# Turning a rounded numerical certificate into a proof: one Si–C π bond and one empty orbital of the cation C=C[Si+]=C

The cation C₃H₅Si⁺ (SMILES C=C[Si+]=C, with its heavy atoms numbered from the left). It lies in the xy plane. Bond lengths in Å: Si–C4 1.74. We keep 2 electrons in 3 localized RHF/6-31G orbitals, and freeze the other 34. Filled in the mean field: 1 = πz(Si–C4). Empty: 2 = p(Si), 3 = πz*(Si–C4).

H = Σ h_pq E_pq + ½ Σ (pq|rs) (E_pq E_rs − δ_qr E_ps), where E_pq = a†_p↑ a_q↑ + a†_p↓ a_q↓. It is defined by these rounded integrals, in millihartree, with h_pq = h_qp and (pq|rs) = (qp|rs) = (rs|pq). Any others are zero.
h11 = −905, h22 = −728, h33 = −675, h13 = 55
(11|11) = 374, (11|22) = 291, (11|33) = 364, (22|22) = 376, (22|33) = 300, (33|33) = 372
(12|12) = 10, (13|13) = 113, (23|23) = 13
(11|13) = −55, (22|13) = 41, (33|13) = −45
(12|23) = 10

Proved bounds are rounded outwards, and the gaps between them come from the printed numbers. Means, estimates and other approximate numbers below are rounded one at a time, so a list of them can miss its exact total in the last digit, and one that shows as zero may just be small.

Let E be the lowest energy of 2 electrons with total spin 0. A numerical solver can find a sum of squares that nearly equals H − L, but its output is inexact, so it proves nothing as it stands. The aim is to repair it while giving up as little of L as possible. We keep very few digits here, so that the cost of each step shows.

## A trial state

H is small enough to diagonalize numerically, so we use the ground state and its energy to choose a short trial state, allowing up to nine configurations and 30 determinants in all. For an upper bound, mix these configurations, where |200⟩ means a†_1↑ a†_1↓ acting on the vacuum, and so on:
φ1 = |200⟩
φ2 = |002⟩
The determinant |200⟩ has the energy −2·905 + 374 = −1436. By the Slater–Condon rules, the lower triangle of ⟨φi|H + 1436|φj⟩ is
φ1: 0
φ2: 113, 458
Take ψ = 50 φ1 − 12 φ2. Then ⟨ψ|H + 1436|ψ⟩ = −69648 and ⟨ψ|ψ⟩ = 2644, so E ≤ −1436 − 69648/2644 ≤ −1462.3.

## The solver's answer

Let e_pqrs = E_pq E_rs − δ_qr E_ps, n_p = E_pp and T_pq = E_pq + E_qp, with numbers in place of subscripts, as in e1123, let N count the electrons, and let S² be the square of their total spin. P_pp = a_p↓ a_p↑ and P_pq = a_q↓ a_p↑ + a_p↓ a_q↑ remove singlet pairs. R_pq = (√2 a_q↑ a_p↑, a_q↓ a_p↑ + a_q↑ a_p↓, √2 a_q↓ a_p↓) removes a triplet pair. Products of vectors are summed over their components. We give the solver a small penalty, refined over three runs, that favours using fewer operators. Here we let the solver use only the P and R and their adjoints. The solver says that H − L ≈ Σ G_XY X†Y + Z, with L = −1462.6, where
Z = (N − 2)(−541 + 4 n1 + 182 n2 + 103 n3 + 7 T13) − 7 S²
vanishes on the states in question. G should be positive semidefinite, which would make the first part a sum of squares. It has these blocks, shown by their lower triangles.

Block 1:
P11: 8
P22: 3, 2
P33: 33, 11, 137
P13: −12, 11, −41, 172

Block 2:
P12: 52
P23: 22, 9

Block 3:
R12: 49
R23: −12, 3

Block 4:
R13: 73

Block 5:
P11†: 347
P22†: 7, 0
P33†: 80, 2, 18
P13†: −51, −1, −12, 7

## What is wrong with it

First, the identity isn't exact. To find the error ε = H − L − Z − Σ G X†Y, put everything in normal order, using
P_pr†P_qs = e_pqrs + e_psrq, halved for each P with two equal indices
R_pr†R_qs = e_pqrs − e_psrq
The adjoints of P and R give the same two-electron terms, along with one-electron terms and constants from their commutators. An operator and its adjoint have the same mean in a real state, so we count them together. For example, here are a few coefficients in H, less those in Z and in each block that has them:
e1113: −110 − 14 + 24 + 102 = 2
e1133: 364 − 110.5 − 172 − 73 − 7 = 1.5
e1333: −90 − 14 + 82 + 24 = 2
e2222: 188 − 187.25 − 1 = −0.25
e3333: 186 − 108.25 − 68.5 − 9 = 0.25
Altogether,
ε = 1.6 − 0.75 E11 − 2 E13 + 0.25 E22 − 0.75 E33 + 0.25 e1111 + 2 e1113 + 0.5 e1122 + 1.5 e1133 + 2 e1333 − 0.25 e2222 − 0.5 e2233 + 0.25 e3333

Second, an optimal G has eigenvalues at zero, and rounding pushes some of them below it. The blocks' lowest eigenvalues, rounded down and checked exactly, are −0.62, −0.27, 0.05, 73 and −0.85.

## The crudest repair

The mean of each E is at most 2 in size, and that of each e at most 4. Adding up the sizes of the coefficients gives ε ≥ 1.6 − 2·3.75 − 4·7.25 = −34.9. A block whose lowest eigenvalue is −η is at least −η Σ X†X, and each X†X is at most its largest eigenvalue:
block 1: Σ X†X ≤ 1 + 1 + 1 + 2 = 5
block 2: Σ X†X ≤ 2 + 2 = 4
block 5: Σ X†X ≤ 1 + 1 + 1 + 2 = 5
So E ≥ −1462.6 − 34.9 − 5·0.62 − 4·0.27 − 5·0.85 = −1505.93.

## Using the number of pairs

That allows every term of ε to be as bad as the limits of 2 and 4 permit, all at once, although its mean in ψ is only about 0.6. A better way is to treat ε like a Hamiltonian. For a fixed number of particles it is a constant plus a sum over pairs, with its one-particle part shared among each particle's partners. So it is at least that constant, plus the number of singlet pairs times the lowest singlet eigenvalue of that two-particle matrix, and the same for triplets. Here the electrons form 1 singlet and 0 triplet pairs, and the 4 holes 3 and 3. With the eigenvalues rounded down,
by electrons, ε ≥ 1.6 − 1.62 = −0.02
by holes, ε ≥ 5.6 − 3·2.53 − 3·1.21 = −5.62

The same method applies to the sum of the terms −η Σ X†X, whose mean in ψ is about −2.3. By electrons, it is at least −4.25 + 0.23 = −4.02. By holes, it is at least −4.18 − 3·1.94 + 3·0.89 = −7.33. So E ≥ −1462.6 − 0.02 − 4.02 = −1466.64.

## Letting the pair blocks absorb the errors

An error only matters in the directions where G is nearly zero. Elsewhere G can absorb it for nothing. The blocks of P and R are themselves a two-particle matrix for electrons, and those of their adjoints are one for holes. So add ε, and the terms −η Σ X†X of all the other blocks, to one of these before taking its lowest eigenvalues.
With blocks 1, 2, 3 and 4, by electrons, the sum is at least −2.65 + 0.43 = −2.22.
With block 5, by holes, the sum is at least 1.42 − 3·1.44 − 3·0.32 = −3.86.
So E ≥ −1462.6 − 2.22 = −1464.82.
We try the remaining repairs only by electrons.

## Raising only the cheap diagonal entries

Adding η to every diagonal entry of a block costs η times the mean of Σ X†X. It may be cheaper to raise only the entries that its negative directions need, and among those to prefer an X†X with a small mean in ψ.
In block 5 the means are about 0.05, 1.00, 0.95 and 0.00. Adding 0.6 for P22†, 1 for P33† and 1.3 for P13† makes it positive.
With these in place of the terms in η, the sum by electrons is at least −2.6 + 0.23 = −2.37. So E ≥ −1462.6 − 2.37 = −1464.97.

## Writing out the squares instead

Another way to make a block positive is to write it as explicit squares. Complete the square on its largest diagonal entry, round the coefficients, and repeat until only rounding errors are left. Squares are positive however they are rounded, and what is left of the block joins ε.
block 5: 347|P11† + 0.02 P22† + 0.23 P33† − 0.15 P13†|²
With no terms in η, the sum by electrons is then at least −0.5101 − 0.37 = −0.8801. So E ≥ −1462.6 − 0.8801 = −1463.4801.

## What each repair costs

| repair | loss from L, in millihartree |
| --- | --- |
| adding up the sizes | 43.3 |
| counting pairs | 4.04 |
| absorbing the errors | 2.22 |
| raising only the cheap entries | 2.37 |
| writing out the squares | 0.880 |

## Result

So, rounding outwards, −1463.5 ≤ E ≤ −1462.3 is proved for this Hamiltonian. The window is 1.2 millihartree wide. Diagonalizing in floating point gives E ≈ −1462.5, which isn't part of the proof.

# The same method for the π electrons of the radical C=CC[O]

The radical C₃H₅O (SMILES C=CC[O], with its heavy atoms numbered from the left). Bond lengths in Å: C1–C2 1.33. We keep 3 electrons in 3 localized ROHF/6-31G* orbitals of the doublet, and freeze the other 28. Filled in the mean field: 1 = π(C1–C2). Half filled: 2 = p(O). Empty: 3 = π*(C1–C2).

H = Σ h_pq E_pq + ½ Σ (pq|rs) (E_pq E_rs − δ_qr E_ps), where E_pq = a†_p↑ a_q↑ + a†_p↓ a_q↓. It is defined by these rounded integrals, in units of 10 millihartree, with h_pq = h_qp and (pq|rs) = (qp|rs) = (rs|pq). Any others are zero.
h11 = −101, h22 = −94, h33 = −71, h12 = 1, h13 = 3, h23 = −1
(11|11) = 46, (11|22) = 18, (11|33) = 47, (22|22) = 74, (22|33) = 19, (33|33) = 50
(13|13) = 14
(11|12) = 1, (11|23) = 1, (22|12) = −2, (22|13) = −3, (22|23) = −1, (33|12) = 1, (33|13) = −1, (33|23) = 1
(12|13) = 1, (13|23) = 1

Let E be the lowest energy of 3 electrons with total spin 1/2.

## A trial state

H is small enough to diagonalize numerically, so we use the ground state and its energy to choose a short trial state, allowing up to nine configurations and 30 determinants in all. For an upper bound, mix these configurations, where |2↑0⟩ means a†_1↑ a†_1↓ a†_2↑ acting on the vacuum, and so on:
φ1 = |2↑0⟩
φ2 = |0↑2⟩
φ3 = |02↑⟩
The determinant |2↑0⟩ has the energy −2·101 − 94 + 46 + 2·18 = −214. By the Slater–Condon rules, the lower triangle of ⟨φi|H + 214|φj⟩ is
φ1: 0
φ2: 14, 66
φ3: −1, 1, 67
Take ψ = 50 φ1 − 10 φ2 + φ3. Then ⟨ψ|H + 214|ψ⟩ = −7453 and ⟨ψ|ψ⟩ = 2601, so E ≤ −214 − 7453/2601 ≤ −216.86.

## The solver's answer

Here we let the solver use only the P and R and their adjoints. The solver says that H − L ≈ Σ G_XY X†Y + Z, with L = −216.92, where
Z = (N − 3)(−34.6 + 5.9 n1 + 11.9 n2 + 6.9 n3 − 3 T13 − 0.2 T23) + 0.3(S² − 0.75)
vanishes on the states in question. G should be positive semidefinite, which would make the first part a sum of squares. It has these blocks, shown by their lower triangles.

Block 1:
P11: 1.5
P22: 0, 15.1
P33: 7.2, 0.1, 35.2
P12: 0.2, 0, 0.8, 0
P13: 0.4, −2.6, 1.6, −0.1, 2.9
P23: 0.2, −0.9, 1, 0, 0.9, 0.3

Block 2:
R12: 0
R13: 0.1, 10

Block 3:
P11†: 33.1
P22†: 0, 35.5
P33†: 6.8, −0.1, 1.4
P12†: 0.8, −1.9, 0.2, 0.3
P13†: 2.6, 2.6, 0.4, 1.2, 21.4
P23†: 0.8, 0, 0.2, 0, 0.1, 0

## What is wrong with it

First, the identity isn't exact.
For example, here are a few coefficients in H, less those in Z and in each block that has them:
e1111: 23 − 5.675 − 0.75 − 16.55 = 0.025
e1122: 18 − 17.65 − 0.3 = 0.05
e1133: 47 − 12.65 − 2.9 − 10 − 21.4 = 0.05
e2222: 37 − 11.675 − 7.55 − 17.75 = 0.025
e3333: 25 − 6.675 − 17.6 − 0.7 = 0.025
Altogether,
ε = −0.055 − 0.025 E11 − 0.025 E22 − 0.025 E33 + 0.025 e1111 + 0.05 e1122 + 0.05 e1133 − 0.2 e1222 + 0.025 e2222 + 0.2 e2223 + 0.05 e2233 + 0.025 e3333

Second, an optimal G has eigenvalues at zero, and rounding pushes some of them below it. The blocks' lowest eigenvalues, rounded down and checked exactly, are −0.058, −0.001 and −0.056.

## The crudest repair

Adding up the sizes of the coefficients gives ε ≥ −0.055 − 2·0.075 − 4·0.625 = −2.705. A block whose lowest eigenvalue is −η is at least −η Σ X†X, and each X†X is at most its largest eigenvalue:
block 1: Σ X†X ≤ 1 + 1 + 1 + 2 + 2 + 2 = 9
block 2: Σ X†X ≤ 6 + 6 = 12
block 3: Σ X†X ≤ 1 + 1 + 1 + 2 + 2 + 2 = 9
So E ≥ −216.92 − 2.705 − 9·0.058 − 12·0.001 − 9·0.056 = −220.663.

## Using the number of pairs

That allows every term of ε to be as bad as the limits of 2 and 4 permit, all at once, although its mean in ψ is only about 0.02. A better way is to treat ε like a Hamiltonian. Here the electrons form 1.5 singlet and 1.5 triplet pairs, and the 3 holes 1.5 and 1.5. With the eigenvalues rounded down,
by electrons, ε ≥ −0.055 − 1.5·0.175 + 1.5·0.025 = −0.28
by holes, ε ≥ 0.545 − 1.5·0.317 − 1.5·0.246 = −0.2995

The same method applies to the sum of the terms −η Σ X†X, whose mean in ψ is about −0.23. By electrons, it is at least −0.504 − 1.5·0.06 + 1.5·0.166 = −0.345. By holes, it is at least −0.534 − 1.5·0.051 + 1.5·0.176 = −0.3465. So E ≥ −216.92 − 0.28 − 0.345 = −217.545.

## Letting the pair blocks absorb the errors

The blocks of P and R are themselves a two-particle matrix for electrons, and those of their adjoints are one for holes. So add ε, and the terms −η Σ X†X of all the other blocks, to one of these before taking its lowest eigenvalues.
With blocks 1 and 2, by electrons, the sum is at least −0.559 − 1.5·0.013 + 1.5·0.191 = −0.292.
With block 3, by holes, the sum is at least 0.011 − 1.5·0.162 − 1.5·0.07 = −0.337.
So E ≥ −216.92 − 0.292 = −217.212.
We try the remaining repairs only by electrons.

## Raising only the cheap diagonal entries

In block 3 the means are about 0.04, 0.00, 0.96, 0.04, 0.00 and 0.96. Adding 0.05 for P33†, 0.05 for P12† and 0.07 for P23† makes it positive.
With these in place of the terms in η, the sum by electrons is at least −0.345 − 1.5·0.081 + 1.5·0.108 = −0.3045. So E ≥ −216.92 − 0.3045 = −217.2245.

## Writing out the squares instead

block 3: 35.5|P22† − 0.05 P12† + 0.07 P13†|² + 33.1|P11† + 0.21 P33† + 0.02 P12† + 0.08 P13† + 0.02 P23†|² + 21|P13† − 0.01 P33† + 0.06 P12†|²
With no terms in η, the sum by electrons is then at least 0.12995 − 1.5·0.254 − 1.5·0.1 = −0.40105. So E ≥ −216.92 − 0.40105 = −217.32105.

## What each repair costs

| repair | loss from L, in millihartree |
| --- | --- |
| adding up the sizes | 37.4 |
| counting pairs | 6.25 |
| absorbing the errors | 2.92 |
| raising only the cheap entries | 3.04 |
| writing out the squares | 4.01 |

## Result

So, rounding outwards, −217.22 ≤ E ≤ −216.86 is proved for this Hamiltonian. The window is 0.36 wide (about 3.6 millihartree). Diagonalizing in floating point gives E ≈ −216.89, which isn't part of the proof.

# The same method for one C–O σ bond and one lone pair of hydroxyacetone with its C2–C4–O5–H11 dihedral at 90°

Hydroxyacetone (C₃H₆O₂, SMILES CC(=O)CO, with its heavy atoms numbered from the left), turned about its C4–O5 bond so that the dihedral C2–C4–O5–H11 is 90° (from 4°). Bond lengths in Å: C4–O5 1.40. We keep 4 electrons in 3 atom-centred combinations of RHF/6-31G* orbitals, and freeze the other 36. They are 1 = sp(C4→O5), 2 = sp(O5→C4), 3 = sp(O5).

H = Σ h_pq E_pq + ½ Σ (pq|rs) (E_pq E_rs − δ_qr E_ps), where E_pq = a†_p↑ a_q↑ + a†_p↓ a_q↓. It is defined by these rounded integrals, in millihartree, with h_pq = h_qp and (pq|rs) = (qp|rs) = (rs|pq). Any others are zero.
h11 = −1738, h22 = −2836, h33 = −2786, h12 = −501, h13 = −137, h23 = −268
(11|11) = 778, (11|22) = 541, (11|33) = 385, (22|22) = 1043, (22|33) = 727, (33|33) = 886
(12|12) = 18, (13|13) = 11, (23|23) = 62
(11|12) = 32, (11|13) = −43, (11|23) = 34, (22|12) = 13, (22|13) = 1, (22|23) = 63, (33|12) = −16, (33|13) = 35, (33|23) = 10
(12|13) = −4, (12|23) = 7, (13|23) = −8

Let E be the lowest energy of 4 electrons with total spin 0.

## A trial state

H is small enough to diagonalize numerically, so we use the ground state and its energy to choose a short trial state, allowing up to nine configurations and 30 determinants in all. For an upper bound, mix these configurations, where |↑↓2⟩ means a†_1↑ a†_2↓ a†_3↑ a†_3↓ acting on the vacuum, and so on:
φ1 = |↑↓2⟩ − |↓↑2⟩
φ2 = |022⟩
φ3 = |202⟩
φ4 = |2↑↓⟩ − |2↓↑⟩
φ5 = |220⟩
The determinant |↑↓2⟩ has the energy −1738 − 2836 − 2·2786 + 886 + 541 + 2·385 + 2·727 − 11 − 62 = −6568. By the Slater–Condon rules, the lower triangle of ⟨φi|H + 6568|φj⟩ is
φ1: 36
φ2: −1024, 37
φ3: −986, 18, 702
φ4: 316, 8, −372, 1720
φ5: 16, 11, 62, −266, 1369
Take ψ = 89 φ1 + 100 φ2 + 54 φ3 − 3 φ4 − 3 φ5. Then ⟨ψ|H + 6568|ψ⟩ = −24873279 and ⟨ψ|ψ⟩ = 28785, so E ≤ −6568 − 24873279/28785 ≤ −7432.1.

## The solver's answer

Here we let the solver use only the P and R and their adjoints. The solver says that H − L ≈ Σ G_XY X†Y + Z, with L = −7432.4, where
Z = (N − 4)(−389 − 115 n1 + 258 n2 + 195 n3 + 81 T12 − 120 T13 − 140 T23) + 309 S²
vanishes on the states in question. G should be positive semidefinite, which would make the first part a sum of squares. It has these blocks, shown by their lower triangles.

Block 1:
P11: 708
P22: 310, 136
P33: 18, 8, 0
P12: −390, −171, −10, 215
P13: −29, −13, −1, 16, 1
P23: 2, 1, 0, −1, 0, 0

Block 2:
P11†: 765
P22†: −292, 856
P33†: −7, 54, 959
P12†: 341, 103, 2, 225
P13†: 105, 20, 155, 69, 389
P23†: −6, 202, 150, 65, −53, 400

Block 3:
R12†: 113
R13†: 89, 70
R23†: −57, −45, 29

## What is wrong with it

First, the identity isn't exact.
For example, here are a few coefficients in H, less those in Z and in each block that has them:
e1111: 389 + 346.75 − 354 − 382.5 = −0.75
e1122: 541 + 11.5 − 215 − 225 − 113 = −0.5
e1133: 385 + 74.5 − 1 − 389 − 70 = −0.5
e1233: −32 − 162 + 106 + 90 = 2
e2233: 727 − 298.5 − 400 − 29 = −0.5
Altogether,
ε = −3.6 + 2.25 E11 − 4 E12 − 2 E13 + 2.25 E22 + 1.25 E33 − 0.75 e1111 + 2 e1113 − 0.5 e1122 − 0.5 e1133 + 2 e1233 + 2 e1333 − 0.75 e2222 − 0.5 e2233 + 0.25 e3333

Second, an optimal G has eigenvalues at zero, and rounding pushes some of them below it. The blocks' lowest eigenvalues, rounded down and checked exactly, are −0.64, −0.31 and −0.1.

## The crudest repair

Adding up the sizes of the coefficients gives ε ≥ −3.6 − 2·11.75 − 4·9.25 = −64.1. A block whose lowest eigenvalue is −η is at least −η Σ X†X, and each X†X is at most its largest eigenvalue:
block 1: Σ X†X ≤ 1 + 1 + 1 + 2 + 2 + 2 = 9
block 2: Σ X†X ≤ 1 + 1 + 1 + 2 + 2 + 2 = 9
block 3: Σ X†X ≤ 6 + 6 + 6 = 18
So E ≥ −7432.4 − 64.1 − 9·0.64 − 9·0.31 − 18·0.1 = −7506.85.

## Using the number of pairs

That allows every term of ε to be as bad as the limits of 2 and 4 permit, all at once, although its mean in ψ is only about 1.0. A better way is to treat ε like a Hamiltonian. Here the electrons form 3 singlet and 3 triplet pairs, and the 2 holes 1 and 0. With the eigenvalues rounded down,
by electrons, ε ≥ −3.6 − 3·1.25 + 3·0.25 = −6.6
by holes, ε ≥ −0.6 − 0.25 = −0.85

The same method applies to the sum of the terms −η Σ X†X, whose mean in ψ is about −3.4. By electrons, it is at least −4.59 − 3·0.88 + 3·0.82 = −4.77. By holes, it is at least −5.76 + 1.94 = −3.82. So E ≥ −7432.4 − 0.85 − 3.82 = −7437.07.

## Letting the pair blocks absorb the errors

The blocks of P and R are themselves a two-particle matrix for electrons, and those of their adjoints are one for holes. So add ε, and the terms −η Σ X†X of all the other blocks, to one of these before taking its lowest eigenvalues.
With block 1, by electrons, the sum is at least −8.19 − 3·0.26 + 3·1.07 = −5.76.
With blocks 2 and 3, by holes, the sum is at least −6.36 + 3.95 = −2.41.
So E ≥ −7432.4 − 2.41 = −7434.81.
We try the remaining repairs only by holes.

## Raising only the cheap diagonal entries

In block 1 the means are about 0.10, 0.35, 1.00, 1.10, 0.75 and 1.25. Adding 0.6 for P22, 0.7 for P33, 0.2 for P12, 0.8 for P13 and 0.2 for P23 makes it positive.
With these in place of the terms in η, the sum by holes is at least −4.3 + 2.82 = −1.48. So E ≥ −7432.4 − 1.48 = −7433.88.

## Writing out the squares instead

block 1: 708|P11 + 0.44 P22 + 0.03 P33 − 0.55 P12 − 0.04 P13|²
With no terms in η, the sum by holes is then at least −0.9116 + 0.85 = −0.0616. So E ≥ −7432.4 − 0.0616 = −7432.4616.

## What each repair costs

| repair | loss from L, in millihartree |
| --- | --- |
| adding up the sizes | 74.5 |
| counting pairs | 4.67 |
| absorbing the errors | 2.41 |
| raising only the cheap entries | 1.48 |
| writing out the squares | 0.0616 |

## Result

So, rounding outwards, −7432.5 ≤ E ≤ −7432.1 is proved for this Hamiltonian. The window is 0.4 millihartree wide. Diagonalizing in floating point gives E ≈ −7432.4, which isn't part of the proof.